A particle in a floor plan of twelve rectangles

· A B C D
E F G H ·
I J K L ·

The columns are 1, 2, 1, 1 and 2 wide, and the rows, from the top, 2, 3 and 2 high. Bound the lowest eigenvalue λ of the continuum −∇² in the lettered region, with ψ = 0 on its walls. Then bound the probabilities of some well-occupied rectangles.

Bounds, including those on probabilities, are rounded outwards (lower ones down, upper ones up). Gaps and the probabilities' ranges come from the printed bounds.

Enlarging the region lowers λ, so the enclosing 7×7 box gives λ ≥ π²(1/49 + 1/49) ≥ 0.4028. Rounding it into a disc of the same area 37 also lowers it (Faber–Krahn), so λ ≥ 2.4048²π/37 ≥ 0.4910. Along a wall-to-wall chord of length ℓ, the kinetic energy is at least π²/ℓ² per unit probability. Summed over the axis-parallel chords through a point, 1/ℓ² is 1/49 + 1/36 = 85/1764 in A, B and C; 1/49 + 1/25 = 74/1225 in F, G, H, J, K and L; 1/25 + 1/25 = 2/25 in E and I; 1/36 + 1/4 = 5/18 in D. So λ ≥ 85π²/1764 ≥ 0.4755.

The inscribed 5×5 rectangle EFGHIJKL gives λ ≤ 2π²/25 ≤ 0.7896. A better trial state mixes the normalized ground states of two rectangles, each extended by zero: u₁ on EFGHIJKL (5×5, level 0.7896) and u₂ on ABCFGHJKL (4×7, level 0.8183). Where they overlap, (∫uᵢuⱼ, ∫∇uᵢ·∇uⱼ) is (0.798, 0.477) for u₁u₂. These are rounded to the safe side, and ψ = 10u₁ + 9u₂ has ∫ψ² ≥ 324.64 and ∫|∇ψ|² ≤ 231.1023, so λ ≤ 0.7119.

Hersch's method gives each shared edge its own number p, and adds p∫ψ² over that edge to the energy on one side and −p∫ψ² on the other, which changes nothing in total. Each rectangle then separates into intervals with these Robin coefficients at their ends (∞ at walls), and λ is at least the lowest rectangle's level. The table gives each interval's two coefficients and its ground state, with rounded constants and coordinates measured within the rectangle, and adds up the exact levels, each rounded down.

rectangle | x ends: ground state | y ends: ground state | level ≥
A | (∞, 0.08): sin(0.833x) | (−0.55, ∞): sinh(0.277(2−y)) | 0.694 − 0.077 = 0.617
B | (−0.08, 0.54): cos(0.600x + 0.13) | (−0.31, ∞): sin(0.514(2−y)) | 0.360 + 0.264 = 0.624
C | (−0.54, 1.37): sin(0.266(1−x) + 0.19) | (−0.06, ∞): sin(0.745(2−y)) | 0.070 + 0.555 = 0.625
D | (−1.37, ∞): sinh(1.36(2−x)) | (∞, ∞): sin(πy/2) | −1.845 + 2.467 = 0.622
E | (∞, −0.96): sin(0.345x) | (0.46, ∞): sin(0.714(3−y)) | 0.119 + 0.510 = 0.629
F | (0.96, 0.16): sin(0.623x + 0.58) | (0.33, 0.55): cos(0.483y − 0.60) | 0.388 + 0.233 = 0.621
G | (−0.16, 0.82): cos(0.657x + 0.24) | (0.34, 0.31): cos(0.431y − 0.67) | 0.431 + 0.185 = 0.616
H | (−0.82, ∞): sin(0.722(1−x)) | (0.29, 0.06): cos(0.313y − 0.75) | 0.520 + 0.097 = 0.617
I | (∞, −0.8): sin(0.759x) | (∞, −0.46): sin(0.243y) | 0.576 + 0.059 = 0.635
J | (0.8, 0.21): cos(0.619x − 0.91) | (∞, −0.33): sin(0.488y) | 0.383 + 0.238 = 0.621
K | (−0.21, 0.88): cos(0.628x + 0.32) | (∞, −0.34): sin(0.475y) | 0.394 + 0.225 = 0.619
L | (−0.88, ∞): sin(0.593(1−x)) | (∞, −0.29): sin(0.538y) | 0.351 + 0.289 = 0.640

Hence λ ≥ 0.616, set by G. Subdividing tightens this. Each row below uses the optimal p on its grid for the lower bound, and Rayleigh–Ritz with piecewise biquadratic functions for the upper one. Graded parts grow as 1:3:5:… from both ends.

parts per side | numbers p | functions | lower | upper | gap/upper | time
1 | 16 | 33 | 0.620 | 0.646 | 4.0% | 9 ms
2 equal | 80 | 161 | 0.628 | 0.642 | 2.2% | 20 ms
4 equal | 352 | 705 | 0.6337 | 0.6401 | 1.0% | 50 ms
8 equal | 1472 | 2945 | 0.6367 | 0.6396 | 0.45% | 0.2 s
8 graded | 1472 | 2945 | 0.6379 | 0.6394 | 0.23% | 0.2 s
16 graded | 6016 | 12033 | 0.63888 | 0.63928 | 0.063% | 0.8 s

The certificate's 0.616 closes 84% of the gap between Faber–Krahn's 0.4910 and the upper bound 0.63928.

Add a potential ±v where the ground state has probability P. As a trial state it gives λ(±v) ≤ λ ± vP, so with λ ≤ 0.63928, Hersch's lower bounds on λ(+v) and λ(−v) confine P.

place | v | λ(+v) ≥ | λ(−v) ≥ | proved range of P | best trial state
F | 0.1 | 0.68385 | 0.59127 | 44.5% to 48.1% | 46.3%
G | 0.1 | 0.65938 | 0.61674 | 20.1% to 22.6% | 21.3%
J | 0.1 | 0.64841 | 0.62774 | 9.1% to 11.6% | 10.3%
A | 0.2 | 0.64727 | 0.62823 | 3.9% to 5.6% | 4.7%